Magnetization steps of spins 1 on an offset stack of two triangles

All 6 sites have spin s = 1. H = Σ J Sᵢ·Sⱼ over 9 bonds:
J = 2 on 2–4, 3–4, 3–5
J = 1 on 1–2, 1–3, 2–3, 4–5, 4–6, 5–6
Bound the lowest energy E(S) of each total spin. With M the total Sᶻ, which M are provably the ground state's in H − hM?

Bounds on E(S) are rounded outwards (lower ones down, upper ones up), and the largest ε is rounded up. Gaps, steps and percentages come from the printed numbers.

The polarized state has E(6) = 6×1 + 3×2 = 12. A magnon Σ uᵢS⁻ᵢ lowers this by ε if εuᵢ = Σⱼ J sⱼ(uᵢ − uⱼ). Here Σⱼ J sⱼ is 2 on {1,6}, 4 on {2,5} and 6 on {3,4}, which leads to ε(ε − 3)(ε − 4)(ε − 7)(ε² − 10ε + 13) = 0. The largest ε is the top root of ε² − 10ε + 13, just under 8.4642. With each spin split into 2s spins 1/2, magnons are bosons whose hard cores and SᶻSᶻ repulsion (J > 0) only raise the energy, so E(6 − k) ≥ 12 − 8.4642k, and ε is the saturation field.

For S = 4, split H − 6M into solvable pieces, whose minima add up to a lower bound. S(A) sums the spins on the sites A, and a ⊗ b → c gives the sizes of two spins and of their sum. M′ is a piece's own M:
  S₁·S₂ − 2M′ is least at 1 ⊗ 1 → 1: −1 − 2×1 = −3; likewise S₅·S₆
  S₃·S(1,5) − 2M′ is least at 1 ⊗ 2 → 1: −3 − 2×1 = −5; likewise S₄·S(2,6)
  0.5 S(2,3,4)² − 2M′ is least at spin 1: 0.5×2 − 2×1 = −1; likewise S(3,4,5)²
Bonds in several pieces get their full J: 2×1 = 2 on 2–4, 3–4 (and bonds equivalent by symmetry). The pieces' fields total 2×2 = 4 on 1, 6; 3×2 = 6 on 2, 3, 4, 5. The field missing on single spins costs at most 2×2×1 = 4. Subtract the squares' s(s+1) terms, 6. The sum is −2×3 − 2×5 − 2×1 − 4 − 6 = −28, so at M = S, E(S) ≥ −28 + 6S.

A moment bound minimizes ⟨H⟩ requiring only ⟨O†O⟩ ≥ 0 for spin polynomials O of a given degree (at degree 3, scalars and vectors on connected sites), and that S² acts as S(S+1) in the moments used. From degree 2 it also uses two facts about a sector's lowest state: ⟨[H, Sᵢ·Sⱼ×Sₖ]⟩ = 0, and ⟨[O, [H, O]]⟩ ≥ 0 for O = Σ c Sᵢ·Sⱼ. At S = 4 the sizes are 9 (<0.1 s), 75 (<0.1 s) and 259 (0.1 s) moments. Certified bounds on E(S), with the pieces retuned for each S:
S | multiplets | magnons ≥ | pieces ≥ | degree 1 ≥ | degree 2 ≥ | degree 3 ≥ | trial ≤
5 | 5 | 3.535 | 3.000 | −2.868 | 3.495 | 3.535 | 3.536
4 | 15 | −4.929 | −4.000 | −7.939 | −2.976 | −2.868 | −2.867
3 | 29 | −13.393 | −9.500 | −11.456 | −7.285 | −7.134 | −7.130
2 | 40 | −21.857 | −14.000 | −13.828 | −9.840 | −9.661 | −9.639
1 | 36 | −30.321 | −14.334 | −15.305 | −11.316 | −11.248 | −11.242
0 | 15 | −38.786 | −14.667 | −16.001 | −12.001 | −12.001 | −11.999

Relative to the spectrum's width, about 12 + 11.999 = 23.999, the worst gaps to the trial energies are 112% for magnons (at S = 0), 18% for pieces (at S = 2), 27% for degree 1 (at S = 5), 0.84% for degree 2 (at S = 2) and 0.092% for degree 3 (at S = 2).

M = S is lowest wherever its trial energy − hS is below the lower bound − hS′ of every other spin S′. That proves these steps below saturation:
  M = 0 between h = 0 and −11.248 + 11.999 = 0.751
  M = 1 between h = −11.242 + 12.001 = 0.759 and −9.661 + 11.242 = 1.581
  M = 2 between h = −9.639 + 11.248 = 1.609 and −7.134 + 9.639 = 2.505
  M = 3 between h = −7.13 + 9.661 = 2.531 and −2.868 + 7.13 = 4.262
  M = 4 between h = −2.867 + 7.134 = 4.267 and 3.535 + 2.867 = 6.402
  M = 5 between h = 3.536 + 2.868 = 6.404 and 12 − 3.536 = 8.464
The widest of these, at 2/3 of the full M, spans 25% of the saturation field.